The fourth gap of the optical superlattice 6 cos 6x − 10 cos 8x + 8 cos 10x

An atom on the infinite line has H = −d²/dx² + V with V = 6 cos 6x − 10 cos 8x + 8 cos 10x, of period π, in recoil units. Bound the gap between bands 4 and 5.

Bounds are rounded outwards (lower ones down, upper ones up). Percentages, and bounds on the gap for this V, come from the printed numbers.

V is even, so by Floquet theory gap n lies between the levels aₙ and bₙ that grow out of cos nx and sin nx. Here they are a₄ and b₄, of period π. Adding the amplitudes gives V ≥ v = −24.

a₄ is the third level among 1, cos 2x, cos 4x, …, where
V × 1 = 6 cos 6x − 10 cos 8x + 8 cos 10x
V cos 2x = 3 cos 4x − 5 cos 6x + 7 cos 8x − 5 cos 10x + 4 cos 12x
V cos 4x = 3 cos 2x − 5 cos 4x + 4 cos 6x + 3 cos 10x − 5 cos 12x + 4 cos 14x
V cos 6x = 3 − 5 cos 2x + 4 cos 4x + 3 cos 12x − 5 cos 14x + 4 cos 16x
Twice the mean of f(H − E)g, for f and g up to cos 6x, is the matrix

  [−2E, 0, 0, 6]
  [0, 4 − E, 3, −5]
  [0, 3, 11 − E, 4]
  [6, −5, 4, 36 − E]

At E = 11.98 its pivots in Gaussian elimination (exact in sign) are −24.0, −7.98, 0.148 and −1.76. As three are negative, min–max gives a₄ < 11.98. On the omitted waves H − E ≥ q² + v − E, where q ≥ 8 is the wave number. So the Schur complement is at least the matrix minus Σ uuᵀ/(q² + v − E), with u each wave's column of couplings. For the lower bound take E = 11.5:

omitted | u | denominator
cos 8x | (−10, 7, 0, 0) | 64 − 24 − 11.5 = 28.5
cos 10x | (8, −5, 3, 0) | 100 − 24 − 11.5 = 64.5
cos 12x | (0, 4, −5, 3) | 144 − 24 − 11.5 = 108.5
cos 14x | (0, 0, 4, −5) | 196 − 24 − 11.5 = 160.5
cos 16x | (0, 0, 0, 4) | 256 − 24 − 11.5 = 220.5

The entries that change are
(1, 1): −23 − 100/28.5 − 64/64.5 ≈ −27.50102
(1, 2): 0 + 70/28.5 + 40/64.5 ≈ 3.07630
(1, 3): 0 − 24/64.5 ≈ −0.37209
(2, 2): −7.5 − 49/28.5 − 25/64.5 − 16/108.5 ≈ −9.75436
(2, 3): 3 + 15/64.5 + 20/108.5 ≈ 3.41689
(2, 4): −5 − 12/108.5 ≈ −5.11060
(3, 3): −0.5 − 9/64.5 − 25/108.5 − 16/160.5 ≈ −0.96964
(3, 4): 4 + 15/108.5 + 20/160.5 ≈ 4.26286
(4, 4): 24.5 − 9/108.5 − 25/160.5 − 16/220.5 ≈ 24.18873

The pivots become −27.5, −9.41, 0.246 and 0.341. As only two are negative, a₄ ≥ 11.5.

b₄ is the second level among sin 2x, sin 4x, sin 6x, …, where
V sin 2x = −3 sin 4x + 5 sin 6x − sin 8x − 5 sin 10x + 4 sin 12x
V sin 4x = −3 sin 2x + 5 sin 4x − 4 sin 6x + 3 sin 10x − 5 sin 12x + 4 sin 14x
V sin 6x = 5 sin 2x − 4 sin 4x + 3 sin 12x − 5 sin 14x + 4 sin 16x
V sin 8x = −sin 2x + 3 sin 14x − 5 sin 16x + 4 sin 18x
Up to sin 8x the matrix is

  [4 − E, −3, 5, −1]
  [−3, 21 − E, −4, 0]
  [5, −4, 36 − E, 0]
  [−1, 0, 0, 64 − E]

At E = 20.16 its pivots are −16.2, 1.40, 0.000819 and −102. As two are negative, b₄ < 20.16. For the lower bound take E = 19.72:

omitted | u | denominator
sin 10x | (−5, 3, 0, 0) | 100 − 24 − 19.72 = 56.28
sin 12x | (4, −5, 3, 0) | 144 − 24 − 19.72 = 100.28
sin 14x | (0, 4, −5, 3) | 196 − 24 − 19.72 = 152.28
sin 16x | (0, 0, 4, −5) | 256 − 24 − 19.72 = 212.28
sin 18x | (0, 0, 0, 4) | 324 − 24 − 19.72 = 280.28

The entries that change are
(1, 1): −15.72 − 25/56.28 − 16/100.28 ≈ −16.32376
(1, 2): −3 + 15/56.28 + 20/100.28 ≈ −2.53403
(1, 3): 5 − 12/100.28 ≈ 4.88034
(2, 2): 1.28 − 9/56.28 − 25/100.28 − 16/152.28 ≈ 0.76571
(2, 3): −4 + 15/100.28 + 20/152.28 ≈ −3.71908
(2, 4): 0 − 12/152.28 ≈ −0.07880
(3, 3): 16.28 − 9/100.28 − 25/152.28 − 16/212.28 ≈ 15.95071
(3, 4): 0 + 15/152.28 + 20/212.28 ≈ 0.19272
(4, 4): 44.28 − 9/152.28 − 25/212.28 − 16/280.28 ≈ 44.04604

The pivots become −16.3, 1.16, 0.120 and 43.8. As only one is negative, b₄ ≥ 19.72.

So 7.74 ≤ b₄ − a₄ ≤ 8.66. With other numbers of waves in each sector:

waves | a₄ | b₄ | uncertainty/gap | time
3 | [10.7, 12.2] | [19.72, 20.17] | 24% | 3 ms
4 | [11.50, 11.98] | [19.72, 20.16] | 11% | 3 ms
5 | [11.62, 11.84] | [19.78, 20.03] | 5.7% | 2 ms
6 | [11.62, 11.83] | [19.821, 19.870] | 3.2% | 3 ms
7 | [11.641, 11.737] | [19.8276, 19.8323] | 1.2% | 3 ms
8 | [11.65333, 11.65365] | [19.82806, 19.82892] | 0.014% | 3 ms
9 | [11.65334, 11.65362] | [19.82809, 19.82861] | 0.0098% | 2 ms
10 | [11.65334, 11.65360] | [19.828122, 19.828220] | 0.0044% | 3 ms
11 | [11.65335, 11.65347] | [19.8281271, 19.8281309] | 0.0015% | 3 ms
12 | [11.653355, 11.653370] | [19.82812724, 19.82812753] | 0.00019% | 4 ms

The gap therefore lies in [8.17475724, 8.17477253]. Against b₄ ≈ 19.8281, the upper bound from four waves, 20.1599, is 0.3318 too high and the lower one, 19.7273, is 0.1008 too low. Using the smallest denominator throughout would leave it 0.3418 too low. Aronszajn's projection of V − v on the same waves leaves it 0.0865 too low.

Perturbatively, a₄ − b₄ is about twice the amplitude for scattering from wave number −4 to 4. Keeping only forward steps:
−4 → 4: −5
Twice that is about −10.0, which is 1.22 times the true value.

Changing one amplitude:

amplitude of cos 10x | a₄ − b₄
−8 | [−9.81, −9.80]
0 | [−9.29, −9.28]
4 | [−8.79, −8.78]
8 | [−8.18, −8.17]
16 | [−6.91, −6.90]
24 | [−5.81, −5.80]